29 free fermions in a polyomino of 13 squares

· A B C ·
· D E F G
H I J K ·
· L M · ·

A to M are unit squares. Spinless fermions fill the lowest 29 levels λₙ of the continuum −∇² in their union, which has hard walls. Bound each level and the total energy. Which level is sin πx sin πy?

Bounds are rounded outwards (lower ones down, upper ones up). Gaps and percentages come from the printed bounds.

With area 13, the Li–Yau bound on the sum is 2π×29²/13 ≥ 406.4. Cutting the region into rectangles, and freeing each side that isn't entirely wall, lowers every level. A rectangle's levels are π² times the sum of (half-waves/length)² along x and y:

piece | size | hard on | levels/π²
ABCDEF | 3×2 | left, top | (1/6)² + (1/4)² = 13/144; (1/2)² + (1/4)² = 5/16; (1/6)² + (3/4)² = 85/144; (5/6)² + (1/4)² = 109/144; (1/2)² + (3/4)² = 13/16; (5/6)² + (3/4)² = 181/144; (7/6)² + (1/4)² = 205/144; (1/6)² + (5/4)² = 229/144; (1/2)² + (5/4)² = 29/16; (7/6)² + (3/4)² = 277/144; (5/6)² + (5/4)² = 325/144; (3/2)² + (1/4)² = 37/16; (3/2)² + (3/4)² = 45/16; too high: (7/6)² + (5/4)² = 421/144
G | 1×1 | right, bottom, top | (1/2)² + 1 = 5/4; too high: (3/2)² + 1 = 13/4
H | 1×1 | left, bottom, top | (1/2)² + 1 = 5/4; too high: (3/2)² + 1 = 13/4
IJLM | 2×2 | bottom | 0 + (1/4)² = 1/16; (1/2)² + (1/4)² = 5/16; 0 + (3/4)² = 9/16; (1/2)² + (3/4)² = 13/16; 1 + (1/4)² = 17/16; 0 + (5/4)² = 25/16; 1 + (3/4)² = 25/16; (1/2)² + (5/4)² = 29/16; (3/2)² + (1/4)² = 37/16; 1 + (5/4)² = 41/16; (3/2)² + (3/4)² = 45/16; too high: 0 + (7/4)² = 49/16
K | 1×1 | right, bottom | (1/2)² + (1/2)² = 1/2; (1/2)² + (3/2)² = 5/2; (3/2)² + (1/2)² = 5/2; too high: (3/2)² + (3/2)² = 9/2

Hard partitions raise every level:

piece | size | levels/π²
ABCDEFIJK | 3×3 | (1/3)² + (1/3)² = 2/9; (1/3)² + (2/3)² = 5/9; (2/3)² + (1/3)² = 5/9; (2/3)² + (2/3)² = 8/9; (1/3)² + 1 = 10/9; 1 + (1/3)² = 10/9; (2/3)² + 1 = 13/9; 1 + (2/3)² = 13/9; (1/3)² + (4/3)² = 17/9; (4/3)² + (1/3)² = 17/9; 1 + 1 = 2; (2/3)² + (4/3)² = 20/9; (4/3)² + (2/3)² = 20/9; 1 + (4/3)² = 25/9; (4/3)² + 1 = 25/9; (1/3)² + (5/3)² = 26/9; (5/3)² + (1/3)² = 26/9; (2/3)² + (5/3)² = 29/9; (5/3)² + (2/3)² = 29/9; (4/3)² + (4/3)² = 32/9; 1 + (5/3)² = 34/9; (5/3)² + 1 = 34/9; (1/3)² + 2² = 37/9; 2² + (1/3)² = 37/9; too high: (2/3)² + 2² = 40/9
G, H | 1×1 | 1 + 1 = 2; too high: 1 + 2² = 5
LM | 2×1 | (1/2)² + 1 = 5/4; 1 + 1 = 2; (3/2)² + 1 = 13/4; too high: (1/2)² + 2² = 17/4

Crouzeix–Raviart levels μₙ on triangles of diameter at most h give 1/λₙ ≤ 1/μₙ + (0.1893h)² (Liu). This proves λ₃₃ ≥ 40, which lets the Lehmann–Goerisch method turn 32 piecewise polynomial Ritz functions into lower bounds. Level by level, there are four lower bounds and two upper ones:

n | ≥ cut | ≥ enclosing 5×4 box | ≥ Liu | ≥ Lehmann | ≤ Ritz | ≤ partitioned
1 | 0.61 | 1.01 | 1.82 | 1.83309 | 1.83310 | 2.20
2 | 0.89 | 2.19 | 3.82 | 3.84399 | 3.84401 | 5.49
3 | 3.08 | 2.86 | 5.03 | 5.05612 | 5.05614 | 5.49
4 | 3.08 | 4.04 | 6.70 | 6.73040 | 6.73042 | 8.78
5 | 4.93 | 4.16 | 8.01 | 8.07847 | 8.07850 | 10.97
6 | 5.55 | 5.94 | 9.27 | 9.33991 | 9.33993 | 10.97
7 | 5.82 | 6.02 | 10.81 | 10.88694 | 10.88696 | 12.34
8 | 7.47 | 6.93 | 11.11 | 11.19170 | 11.19173 | 14.26
9 | 8.01 | 7.13 | 13.23 | 13.31883 | 13.31885 | 14.26
10 | 8.01 | 8.78 | 14.34 | 14.45084 | 14.45087 | 18.65
11 | 10.48 | 9.10 | 14.43 | 14.53226 | 14.53229 | 18.65
12 | 12.33 | 10.26 | 15.75 | 15.86189 | 15.86192 | 19.74
13 | 12.33 | 10.48 | 17.06 | 17.21046 | 17.21049 | 19.74
14 | 12.40 | 11.44 | 18.62 | 18.78290 | 18.78292 | 19.74
15 | 14.05 | 11.86 | 19.60 | 19.73920 | 19.73921 | 19.74
16 | 15.42 | 12.33 | 20.15 | 20.36488 | 20.36496 | 21.94
17 | 15.42 | 13.42 | 20.99 | 21.17347 | 21.17350 | 21.94
18 | 15.69 | 14.82 | 23.49 | 23.76617 | 23.76630 | 27.42
19 | 17.88 | 15.42 | 23.99 | 24.26914 | 24.26922 | 27.42
20 | 17.88 | 15.81 | 24.98 | 25.26443 | 25.26462 | 28.52
21 | 18.98 | 16.18 | 26.07 | 26.42074 | 26.42092 | 28.52
22 | 22.27 | 16.67 | 27.74 | 28.06130 | 28.06165 | 31.81
23 | 22.82 | 17.00 | 28.37 | 28.73016 | 28.73049 | 31.81
24 | 22.82 | 18.97 | 28.96 | 29.36023 | 29.36062 | 32.08
25 | 24.67 | 19.73 | 31.08 | 31.53155 | 31.53225 | 35.10
26 | 24.67 | 19.76 | 31.70 | 32.16509 | 32.16586 | 37.29
27 | 25.29 | 19.96 | 32.86 | 33.33296 | 33.33438 | 37.29
28 | 27.75 | 21.73 | 33.96 | 34.46375 | 34.46609 | 40.58
29 | 27.75 | 21.81 | 34.22 | 34.77082 | 34.77210 | 40.58

Below, bracketing sums the cut and partitioned columns, and the finer Liu row and the last row sum theirs. The other rows are separate runs. Rows with a polynomial degree use Lehmann–Goerisch and Ritz, on meshes that are plain or graded towards the re-entrant corners. Liu's totals are compared with the last upper bound.

method | size | total ≥ | total ≤ | gap/upper | time
bracketing | 5 and 4 pieces | 408 | 644 | 37% | –
Liu, h = 0.35 | 588 edges | 483.6 | – | 14% | 80 ms
Liu, h = 0.088 | 9840 edges | 558.1 | – | 1.1% | 1.5 s
degree 2 | 173 functions | no bound, as Ritz value 32 is 43.66 | 597.2 | – | 10 ms
degree 3 | 415 functions | 535 | 567 | 5.6% | 50 ms
degree 3, graded | 925 functions | 547 | 566 | 3.4% | 90 ms
degree 5, graded | 4111 functions | 564.5316 | 564.5403 | 0.0015% | 0.5 s

The function sin πx sin πy vanishes on every grid line, so 2π² = 19.739… is an exact level. Only the enclosure of λ₁₅ contains it, so it is that level, and simple. It has 13 nodal domains, where Courant's theorem allows 15.